Which solvable potential comes closest to a sum of two powers?

In the continuum in three dimensions, H = −∇² + V(r) (ħ = 1, mass ½), with V(r) = r³ + √r. With n radial nodes, bound the levels (n = 1, ℓ = 2), (n = 2, ℓ = 1), (n = 0, ℓ = 4) and (n = 2, ℓ = 3) by pointwise comparison with solvable potentials. Errors, in brackets, are relative to the kinetic energy.

Bounds are rounded outwards (lower ones down, upper ones up). Errors and the gap come from the printed numbers.

Let U be V plus the centrifugal term. If U − W ≥ c everywhere, min–max puts each level above c plus W's level, and U − W ≤ c puts it below. Each c is proved in interval arithmetic, for rounded parameters. Only some of the forms tried are listed. On each side the last is the best, leaving aside any that barely improves on a simpler one. Errors are measured from the middle of the node count's interval.

For n = 1, ℓ = 2, U = r³ + √r + 6/r², and a validated node count gives 17.354 < E < 17.355, with a kinetic energy near 9.79.
- The oscillator form, W = s(s − 1)/r² + b²r², has the level b(4n + 2s + 1). With s = 3 and b = 1.68: W = 6/r² + 2.8224r² and U − W ≥ −1.972, tightest at r ≈ 1.8. Adding 1.68·11 ≈ 18.480 gives E ≥ 16.50 (8.7%).
- The Morse form, W = α²b²(e^(−2α(r − s)) − 2e^(−α(r − s))), has the level −α²(b − n − ½)² if b > n + ½, on the whole line, which only lowers it. With α = 0.49, s = 1.31 and b = 15.5: W = 57.684025[e^(−0.98(r − 1.31)) − 2e^(−0.49(r − 1.31))] and U − W ≥ 63.811, tightest at r ≈ 0.81 and 2.1. Adding −(0.49·14)² ≈ −47.060 gives E ≥ 16.75 (6.2%).
- From below, the search found no gain from moving s away from 3 in the oscillator form.
- The trigonometric Rosen–Morse form, W = s(s − 1)α²/sin²(αr) − bα cot(αr), has the level −b²/(2n + 2s)² + α²(n + s)² inside a wall at π/α. With α = 0.87, s = 3.76 and b = 9.46: W = 7.85480544/sin²(0.87r) − 8.2302 cot(0.87r) and U − W ≤ 1.574, tightest at r ≈ 0.88 and 2.2. Adding 4.1412² − (9.46/9.52)² ≈ 16.162 gives E ≤ 17.74 (3.9%).
The gap is 10%. This is how far the two best curves lie from U:
r | 0.58 | 0.88 | 1.8 | 2.3 | 2.7
probability inside r | 2% | 15% | 47% | 86% | 98%
Morse, below | 2.00 | 0.07 | 0.27 | 0.17 | 1.95
trigonometric Rosen–Morse, above | 1.49 | 0.0009 | 0.36 | 0.04 | 3.02

For n = 2, ℓ = 1, U = r³ + √r + 2/r², and a validated node count gives 21.17 < E < 21.18, with a kinetic energy near 12.1.
- Morse, with α = 0.5, s = 1.09 and b = 15.4: W = 59.29[e^(−(r − 1.09)) − 2e^(−0.5(r − 1.09))] and U − W ≥ 61.07, tightest at r ≈ 0.53 and 2.2. Adding −(0.5·12.9)² ≈ −41.60 gives E ≥ 19.4 (15%).
- Oscillator, with s = 2 and b = 1.73: W = 2/r² + 2.9929r² and U − W ≥ −2.57, tightest at r ≈ 1.9. Adding 1.73·13 ≈ 22.49 gives E ≥ 19.9 (11%).
- Trigonometric Rosen–Morse, with α = 0.91, s = 2.73 and b = 8.33: W = 3.91103349/sin²(0.91r) − 7.5803 cot(0.91r) and U − W ≤ 4.55, tightest at r ≈ 0.63 and 2.4. Adding 4.3043² − (8.33/9.46)² ≈ 17.752 gives E ≤ 22.4 (10%).

For n = 0, ℓ = 4, U = r³ + √r + 20/r², and a validated node count gives 16.8552 < E < 16.8553, with a kinetic energy near 9.45.
- Oscillator, with s = 5 and b = 1.68: W = 20/r² + 2.8224r² and U − W ≥ −1.972, tightest at r ≈ 1.8. Adding 1.68·11 ≈ 18.480 gives E ≥ 16.50 (3.8%).
- Morse, with α = 0.41, s = 1.66 and b = 22: W = 81.3604[e^(−0.82(r − 1.66)) − 2e^(−0.41(r − 1.66))] and U − W ≥ 94.388, tightest at r ≈ 2.1. Adding −(0.41·21.5)² ≈ −77.704 gives E ≥ 16.68 (1.9%).
- Trigonometric Rosen–Morse, with α = 0.76, s = 6.02 and b = 14.7: W = 17.45530304/sin²(0.76r) − 11.172 cot(0.76r) and U − W ≤ −2.4987, tightest at r ≈ 1.4 and 2.1. Adding 4.5752² − (14.7/12.04)² ≈ 19.4418 gives E ≤ 16.944 (0.94%).

For n = 2, ℓ = 3, U = r³ + √r + 12/r², and a validated node count gives 28.571 < E < 28.572, with a kinetic energy near 16.5.
- Oscillator, with s = 4 and b = 1.82: W = 12/r² + 3.3124r² and U − W ≥ −3.91, tightest at r ≈ 2.2. Adding 1.82·17 ≈ 30.94 gives E ≥ 27.0 (9.5%).
- Morse, with α = 0.4, s = 1.52 and b = 25.2: W = 101.6064[e^(−0.8(r − 1.52)) − 2e^(−0.4(r − 1.52))] and U − W ≥ 110.042, tightest at r ≈ 0.91 and 2.5. Adding −(0.4·22.7)² ≈ −82.446 gives E ≥ 27.59 (5.9%).
- Trigonometric Rosen–Morse, with α = 0.75, s = 5.06 and b = 16.7: W = 11.555775/sin²(0.75r) − 12.525 cot(0.75r) and U − W ≤ 2.588, tightest at r ≈ 0.96 and 2.6. Adding 5.295² − (16.7/14.12)² ≈ 26.638 gives E ≤ 29.23 (4.0%).

By these comparisons, the step from (n = 0, ℓ = 4) up to (n = 1, ℓ = 2) is between −0.2 and 1.1, which leaves their order open.